Onsager's bound for 24 line charges in a round harmonic trap

24 classical line charges (or point vortices) move in a plane: 12 of kind A (charge q = 1, stiffness s = 1) and 12 of kind B (charge q = 1, stiffness s = 8). A pair at distance r has the energy −qq′ ln r, and the trap gives each particle qsρ²/2, where ρ is its distance from the centre. Enclose the lowest energy E₀.

Bounds are rounded outwards (lower ones down, upper ones up). Percentage gaps come from the printed bounds.

Onsager's idea is to smear each charge over a disc of radius a. By Newton's theorem that can only lower the repulsions, and it adds the self-energy q²(1/8 − ½ ln a). The result is a charged fluid, whose energy is convex in its density, so it can't lie below the fluid's equilibrium.

The fluid. A layer that encloses the charge y balances at ρ² = y/s, and adds (y/2)(1 − ln(y/s)) per unit charge, whose integral is y²(3/8 − ¼ ln(y/s)). Stiffer kinds lie inside, with empty gaps between them.
kind | y | ρ | energy
B | 0 to 12 | 0 to 1.225 | 39.4033
A | 12 to 24 | 3.464 to 4.899 | −206.1831
The total is −166.7798.

Smearing also raises a particle's trap energy by (1/4)qsa². The two costs are least at a² = q/s, when the disc has the fluid's density, and then total q²(3/8 − ½ ln a). The table uses the unrounded a.
kind | a | cost each | cost in all
A | 1 | 0.375 | 4.5000
B | 0.3536 | 0.89486 | 10.7383
Subtracting 15.2383 gives E₀ ≥ −182.019.

The best of 300 numerical descents gives −182.019 ≤ E₀ ≤ −181.671. Its particles lie at these ρ:
kind | fluid | crystal | 2a | median distance to the nearest particle of any kind
A | 3.46–4.90 | 12 at 4.18 | 2.00 | 2.16
B | 0.00–1.22 | 3 at 0.36, 9 at 0.90–0.95 | 0.71 | 0.62

Overlapping discs account for 2.7% of the gap (uncertified, from unrounded values): 18 BB pairs within 0.71, the closest at 0.62. The rest is the smeared crystal's energy above the fluid's. Relative to Σq² = 24, the gap is 1.5%. Other shapes, each at its best size, do no better:
smearing | lower bound | gap
hollow rings | −183.18 | 6.3%
Gaussian clouds | −182.482 | 3.4%
discs of one radius, 0.471 | −184.81 | 13%